Covering a molecule with small reduced density matrices: 6 electrons in 6 orbitals of the cation C1=[SiH]N[CH+]1 with its C1–C4 bond stretched to 1.80 Å

The cation C₂H₄NSi⁺ (SMILES C1=[SiH]N[CH+]1, with its heavy atoms numbered from the left), with its C1–C4 bond stretched from 1.35 to 1.80 Å. Bond lengths in Å: C1–Si 1.77; N–C4 1.28. We keep 6 electrons in 6 delocalized RHF/6-31G orbitals, named by their main parts, and freeze the other 30. Filled in the mean field: 1 = σ(C1–C4) + σ(C1–Si), 2 = σ(C1–C4) − σ(C1–Si), 3 = π(C1–Si). Empty: 4 = π*(N–C4), 5 = σ*(C1–C4), 6 = σ*(C1–Si).

H = Σ h_pq E_pq + ½ Σ (pq|rs)(E_pq E_rs − δ_qr E_ps), where E_pq = a_p†a_q + b_p†b_q, and a and b annihilate up and down electrons. Our bounds are for this finite model, defined by these rounded integrals, with h_pq = h_qp, (pq|rs) = (qp|rs) = (rs|pq) and all others zero. Repulsion integrals under 10 were replaced by their mean field. All energies are in millihartree.
h11 = −3177, h22 = −2655, h33 = −2410, h44 = −1845, h55 = −2320, h66 = −2127, h12 = 23, h13 = −13, h15 = −144, h16 = −324, h25 = −205, h26 = 110, h34 = −58, h36 = −32, h56 = −40
(11|11) = 558, (11|22) = 456, (11|33) = 416, (11|44) = 323, (11|55) = 476, (11|66) = 492, (22|22) = 444, (22|33) = 359, (22|44) = 351, (22|55) = 467, (22|66) = 400, (33|33) = 399, (33|44) = 249, (33|55) = 383, (33|66) = 396, (44|44) = 534, (44|55) = 386, (44|66) = 272, (55|55) = 555, (55|66) = 414, (66|66) = 489
(12|12) = 108, (13|13) = 55, (15|15) = 51, (16|16) = 94, (23|23) = 19, (24|24) = 19, (25|25) = 117, (26|26) = 42, (34|34) = 13, (35|35) = 15, (36|36) = 24, (45|45) = 19, (56|56) = 35
(11|12) = −11, (11|15) = 39, (11|16) = 92, (11|25) = 36, (11|26) = −24, (11|34) = 16, (11|36) = 10, (11|56) = 17, (22|12) = 29, (22|16) = 45, (22|26) = −34, (22|56) = 15, (33|12) = −26, (33|13) = 13, (33|15) = 33, (33|16) = 60, (33|25) = 61, (33|26) = −14, (33|34) = 26, (33|36) = 11, (44|12) = 86, (44|15) = −46, (44|25) = −97, (44|26) = −37, (44|34) = −42, (44|56) = 50, (55|12) = 66, (55|16) = 83, (55|25) = 26, (55|26) = −60, (55|56) = 31, (66|12) = −56, (66|15) = 37, (66|16) = 82, (66|25) = 60, (66|26) = −12, (66|34) = 25, (66|56) = −11
(12|15) = −10, (12|25) = −52, (12|26) = −20, (12|34) = −22, (12|35) = 10, (12|56) = 46, (13|23) = −12, (13|24) = −13, (13|25) = 10, (13|35) = 12, (14|24) = 11, (14|45) = −11, (15|16) = 25, (15|25) = 47, (15|26) = 17, (15|34) = 12, (16|25) = 56, (16|26) = −38, (16|34) = 14, (24|45) = −17, (25|34) = 28, (25|56) = −33, (34|56) = −11

We want to raise a lower bound on the energy E of the lowest singlet by treating small clusters of orbitals exactly. Which clusters should they be, and how much does it matter that they agree where they overlap? The variational 2-RDM (two-electron reduced density matrix) lower bound, or bootstrap, is a semidefinite program. Its unknowns are the one- and two-body moments (expectation values), and it minimizes ⟨H⟩ under conditions that the true state meets. The moments that it finds, the minimizer, need not be those of any state. They can be taken real, and averaged over spin rotations. We start with the sum rules ⟨N⟩ = 6, ⟨E_pq N⟩ = 6⟨E_pq⟩ and ⟨S²⟩ = 0, and with ⟨O†O⟩ ≥ 0 for every O that removes two electrons (the P condition), adds two (Q) or moves one (G). At each step we try several further conditions, and keep the cheapest that gains at least half as much as the best.

For orbital 1, say, α1 = a1†a1, β1 = b1†b1, α1′ = 1 − α1, n1 = E11, m1 = 2 − n1, S1 is its spin, and s1 and d1 project on single and double occupation. A configuration lists the number of electrons in each orbital. The upper bound comes from a truncated configuration-interaction (CI) trial state, here multireference CISD (up to two electrons moved from 222000 or 202020), at −10559.953. Its main configurations, with their weights rounded down, are 222000 96.7%, 202020 1.0%, 211110 0.42%, 221100 0.41%, 112011 0.32%, 112020 0.27%. We build several such states with the help of full CI, which is affordable here, and pick one with a small error. Full CI also guides the search, by showing how much is left to gain. Numbers are computed in floating point unless they are called proved. Proved bounds are rounded outwards. Unproved energies and gains can be off by 1 in their last digit, as we round them so that they add up. Working uses the printed numbers, an expectation value given without working uses the unrounded moments, and a 0 may be a small number rounded.

Step 1. P, Q and G give −10563.042, which leaves a gap of 3.089. We show a few of the moments, rounded, in units of 10⁻⁴. We mostly pick ones that differ a lot from the trial state's, or that a test below depends on.
moment | meaning | trial state | minimizer
d6 | σ*(C1–Si) doubly occupied | 46 | 61
m3 | holes in π(C1–Si) | 109 | 178
n4 | electrons in π*(N–C4) | 107 | 182
m1n5 | holes in orbital 1 times electrons in σ*(C1–C4) | 135 | 214
m1n6 | holes in orbital 1 times electrons in σ*(C1–Si) | 154 | 234
S5·S6 | spin correlation of σ*(C1–C4) and σ*(C1–Si) | −19 | −18
E52E43 | electrons from orbital 2 to σ*(C1–C4) and from π(C1–Si) to π*(N–C4) | −1293 | −1686
Against the trial state, the minimizer changes the terms of H that move no electrons by +5.89. Among the others, it saves most on moving two electrons from orbital 2 and π(C1–Si) to π*(N–C4) and σ*(C1–C4) (−2.20), then an electron from orbital 2 to σ*(C1–C4) (−1.65), then a pair from orbital 1 to σ*(C1–Si) (−1.15).
With K = n4 + n5 + n6 electrons excited, ⟨K(K − 1)⟩/⟨K⟩ would be 1 for double excitations alone. It is 0.95 in the trial state and 1.44 in the minimizer, whose excitations come in larger bunches.

Erdahl's T1 condition is ⟨O†O + OO†⟩ ≥ 0 for any sum O of products of three annihilators. The three-body terms cancel. T2 is like T1, but for products of a creator followed by two annihilators. The negative eigenvalues of the whole T1 matrix, over spin orbitals, add up to −846 in those units, with most weight on products of the orbitals 156 (9%), 136 (6%), 234 (5%) and 126 (5%). Those of T2 add up to −4115, led by 1†34 (3%), 2†16 (3%), 3†16 (3%) and 3†15 (2%).

To find the numbered tests, we scan thousands of simple inequalities at the minimizer, and pick a few that it breaks, favouring short ones with a large estimated gain.

(1) W = 2 S5·S6 + S1·S6 vanishes unless σ*(C1–Si) has an unpaired electron. If only orbital 5 has one too, W ≥ −3/2, and if only 1 has, W ≥ −¾. If both have, W is ¾ in the quartet and −¾ ± ½√3 in the doublets. So, rounding down, W ≥ −(13/8) s6.
⟨(13/8) s6 + 2 S5·S6 + S1·S6⟩ = (13/8)(18) + 2(−18) + (−8) = −14.75, which is impossible. The trial state gives 7.7.

(2) This tests the amplitude for moving two electrons from orbital 1 and σ*(C1–C4) to orbital 2 and σ*(C1–Si) with the T1 operators u = a1a5b6, v = b1a5a6 and w = a2a6b6, writing (u,v) for ⟨u†v + vu†⟩.
(u,u) = ⟨α1α5β6 + α1′α5′β6′⟩ = ⟨½ m1 − ¼ m1n5 − ¼ m1n6 + ¼ n5n6 + ⅓ S1·S5 − ⅓ S1·S6 − ⅓ S5·S6⟩ = ½(172) − ¼(214) − ¼(234) + ¼(114) + ⅓(9) − ⅓(−8) − ⅓(−18) ≈ 14.2
(v,v) = ⟨β1α5α6 + β1′α5′α6′⟩ = ⟨½ m1 − ¼ m1n5 − ¼ m1n6 + ¼ n5n6 − ⅓ S1·S5 − ⅓ S1·S6 + ⅓ S5·S6⟩ = ½(172) − ¼(214) − ¼(234) + ¼(114) − ⅓(9) − ⅓(−8) + ⅓(−18) ≈ −3.8, which is already impossible
(w,w) = ⟨α2α6β6 + α2′α6′β6′⟩ = ⟨½ m2 + d6 − ½ m2n6⟩ = ½(384) + 61 − ½(125) = 190.5
(u,v) = ⟨−a1†b6†b1a6⟩ = ⟨⅔ S1·S6⟩ = ⅔(−8) ≈ −5.3
(u,w) = ⟨a2†a6†a5a1⟩ = ⟨⅙ E21E65 − ⅙ E61E25⟩ = ⅙(−205) − ⅙(191) = −66
(v,w) = ⟨a2†b6†b1a5⟩ = ⟨⅙ E21E65 + ⅓ E61E25⟩ = ⅙(−205) + ⅓(191) = 29.5
For O = 2u − 2v + w, (O,O) = 4(14.2) + 4(−3.8) + 190.5 − 8(−5.3) + 4(−66) − 4(29.5) = −107.5, which is impossible. The trial state gives 67.

We can ask that a few orbitals have a positive reduced density matrix, with only the electron numbers and spins that the other orbitals can complete. Its higher moments are new unknowns, shared with any other condition on those orbitals.
A condition's cost is its number of Lagrange multipliers: one for an equation or inequality, and r(r + 1)/2 for each spin block with r rows, which makes 2034 for P, Q and G. Its least eigenvalue is that of its matrix at the current minimizer, in the moments' units, with a row for each distinct product of operators. Its gain is the rise in the bound when we add it and solve again. A density matrix has a row for each allowed state. Higher moments are chosen to make the least eigenvalue as large as possible, even where kept conditions share them.
We rank the small sets of orbitals by an estimate of their gain, and try the leading ones and a few others. Once we have kept two sets of four orbitals, we rank only sets of three, and try a set of four only if a test points to it or it was a runner-up in the last step.
condition | cost | least eigenvalue | gain
density matrix of {1,2,6} | 105 | −1.2 | 0.422
density matrix of {1,5,6} | 105 | −1.5 | 0.618
density matrix of {2,5,6} | 105 | −1.5 | 0.329
density matrix of {4,5,6} | 105 | −0.76 | 0.037
density matrix of {1,2,3,6} | 860 | −0.70 | 1.030
density matrix of {1,2,5,6} | 860 | −0.83 | 1.706
We keep the density matrix of {1,2,5,6}, and the gap falls to 1.383.

T2′ extends T2 by letting each of its two squares add its own single annihilators, on any of the same orbitals, to O. Braces limit O to some orbitals. Doublet or quartet limits O to that spin. An independent density matrix keeps its higher moments to itself, which matters only if it has two or more orbitals in common with another. Three-positivity is ⟨O†O⟩ ≥ 0 for every O with terms of degree one and three, with the three-body moments as new unknowns.
How much of that density matrix was needed? Each of these follows from it, and is tried in its place.
condition | cost | least eigenvalue | gain | part of its gain
T1 on {1,2,5,6} | 220 | −20 | 0.651 | 38%
quartet T2 on {1,2,5,6} | 300 | −22 | 1.381 | 81%
density matrices of {1,2,5}, {1,2,6}, {1,5,6} and {2,5,6} | 420 | −1.6 | 1.158 | 68%
independent density matrices of {1,2,5}, {1,2,6}, {1,5,6} and {2,5,6} | 420 | – | 0.995 | 58%
T2′ on {1,2,5,6} | 2928 | −36 | 1.554 | 91%
T1 on {1,2,5,6} plus T2′ on {1,2,5,6} | 3148 | – | 1.559 | 91%
three-positivity on {1,2,5,6} | 5732 | −32 | 1.691 | 99%

Step 2. The unit is now 10⁻⁵.
moment | meaning | trial state | minimizer
m3 | holes in π(C1–Si) | 1090 | 1618
n4 | electrons in π*(N–C4) | 1071 | 1537
m3n4 | holes in π(C1–Si) times electrons in π*(N–C4) | 1022 | 1797
E23E54 | electrons from π(C1–Si) to orbital 2 and from π*(N–C4) to σ*(C1–C4) | −241 | −388
E52E43 | electrons from orbital 2 to σ*(C1–C4) and from π(C1–Si) to π*(N–C4) | −12928 | −15082
⟨K(K − 1)⟩/⟨K⟩ is 1.17, against 0.95 in the trial state.

(3) This tests the amplitude for moving two electrons from π(C1–Si) and π*(N–C4) to orbital 2 and σ*(C1–C4) with the T1 operators u = a3a4b4, v = a2a4b5 and w = a3a5b5.
(u,u) = ⟨α3α4β4 + α3′α4′β4′⟩ = ⟨½ m3 + d4 − ½ m3n4⟩ = 35
(v,v) = ⟨α2α4β5 + α2′α4′β5′⟩ = ⟨½ m2 − ¼ m2n4 − ¼ m2n5 + ¼ n4n5 + ⅓ S2·S4 − ⅓ S2·S5 − ⅓ S4·S5⟩ = 616
(w,w) = ⟨α3α5β5 + α3′α5′β5′⟩ = ⟨½ m3 + d5 − ½ m3n5⟩ = 1799
(u,v) = ⟨a2†b5†b4a3⟩ = ⟨⅓ E23E54 + ⅙ E53E24⟩ = −184
(u,w) = ⟨a5†b5†b4a4⟩ = ⟨½ E54²⟩ = 318
(v,w) = ⟨a3†a5†a4a2⟩ = ⟨⅙ E32E54 − ⅙ E52E34⟩ = −494
For O = 9u + 2v − w, (O,O) = 81(35) + 4(616) + 1799 + 36(−184) − 18(318) − 4(−494) = −3274, which is impossible. The trial state gives 4749.

condition | cost | least eigenvalue | gain if independent | gain
density matrix of {2,3,4} | 105 | −5.5 | – | 0.085
density matrix of {3,4,5} | 105 | −7.5 | – | 0.149
density matrix of {3,4,6} | 105 | −4.8 | – | 0.045
density matrix of {1,2,3,6} | 860 | −1.6 | 0.103 | 0.126
density matrix of {1,3,4,5} | 860 | −3.9 | 0.268 | 0.275
density matrix of {2,3,4,5} | 860 | −3.6 | 0.200 | 0.212
We keep the density matrix of {3,4,5}, and the gap falls to 1.234.

Step 3. The unit is now 10⁻⁴.
moment | meaning | trial state | minimizer
m3 | holes in π(C1–Si) | 109 | 154
n4 | electrons in π*(N–C4) | 107 | 150
n4n6 | electrons in π*(N–C4) times electrons in σ*(C1–Si) | 4 | 54
E52 | an electron from orbital 2 to σ*(C1–C4) | 310 | 327
E52E43 | electrons from orbital 2 to σ*(C1–C4) and from π(C1–Si) to π*(N–C4) | −1293 | −1476
⟨K(K − 1)⟩/⟨K⟩ is 1.13, against 0.95 in the trial state.

The negative eigenvalues of T1 add up to −368, led by 124 (15%), 356 (15%), 136 (8%) and 236 (7%). Those of T2 add up to −1444, led by 2†36 (4%), 6†24 (4%), 3†12 (4%) and 5†14 (4%).

condition | cost | least eigenvalue | gain if independent | gain
density matrix of {1,3,4} | 105 | −0.11 | 0.008 | 0.009
density matrix of {1,3,5} | 105 | 0.20 | 0.000 | 0.000
density matrix of {2,3,4} | 105 | −0.01 | 0.000 | 0.001
density matrix of {3,4,6} | 105 | −0.33 | 0.019 | 0.019
density matrix of {1,2,3,4} | 860 | −0.19 | 0.129 | 0.130
density matrix of {1,3,4,5} | 860 | −0.30 | 0.119 | 0.126
density matrix of {2,3,4,5} | 860 | −0.12 | 0.051 | 0.063
The last addition has cut the gain of the density matrix of {2,3,4} from 0.085 to 0.001. We keep the density matrix of {1,2,3,4}, and the gap falls to 1.104.

Step 4.
moment | meaning | trial state | minimizer
m3 | holes in π(C1–Si) | 109 | 151
n4 | electrons in π*(N–C4) | 107 | 147
S3·S4 | spin correlation of π(C1–Si) and π*(N–C4) | −70 | −92
E52 | an electron from orbital 2 to σ*(C1–C4) | 310 | 327
E52E43 | electrons from orbital 2 to σ*(C1–C4) and from π(C1–Si) to π*(N–C4) | −1293 | −1469
Against the trial state, the minimizer changes the terms of H that move no electrons by +3.30. Among the others, it saves most on moving two electrons from orbital 2 and π(C1–Si) to π*(N–C4) and σ*(C1–C4) (−0.98), then an electron from orbital 2 to σ*(C1–C4) (−0.68), then a pair from orbital 2 to σ*(C1–C4) (−0.46).

condition | cost | least eigenvalue | gain if independent | gain
density matrix of {1,3,5} | 105 | 0.35 | 0.000 | 0.000
density matrix of {1,3,6} | 105 | 0.31 | 0.000 | 0.001
density matrix of {3,4,6} | 105 | −0.13 | 0.009 | 0.011
density matrix of {1,3,4,5} | 860 | −0.18 | 0.054 | 0.068
density matrix of {2,3,4,5} | 860 | −0.06 | 0.015 | 0.040
We keep the density matrix of {1,3,4,5}, and the gap falls to 1.036.

In one more step we solve with 4 conditions, but the one that we would keep narrows the gap by only 4%. We stop without it.

These four additions cost 2685. Leaving out each addition in turn would lose 1.417, 0.000, 0.072 and 0.068. So the density matrix of {3,4,5} could now be dropped. For comparison, P, Q and G would leave 1.800 with the density matrices of all triples at a cost of 2100, or 1.039 with all of T1 at a cost of 2695, or 0.305 with all of T2′ at a cost of 30201.

For the conditions that we kept, the Lagrange multipliers write H as a constant plus terms with nonnegative expectation values (a sum-of-squares certificate, too long to print). Rounding them and the trial state, checking in exact arithmetic and rounding the result outwards proves −10560.990 ≤ E ≤ −10559.952.
Evaluating the certificate in the trial state shows where the remaining gap is, rounded so as to add up: 0.128 in P, 0.080 in Q, 0.652 in G, 0.129 in the density matrix of {1,2,5,6}, 0.018 in the density matrix of {1,2,3,4} and 0.029 in the density matrix of {1,3,4,5}. The other condition has under 0.001. Full CI gives −10560.164, so 0.211 of the gap is the trial state's own error.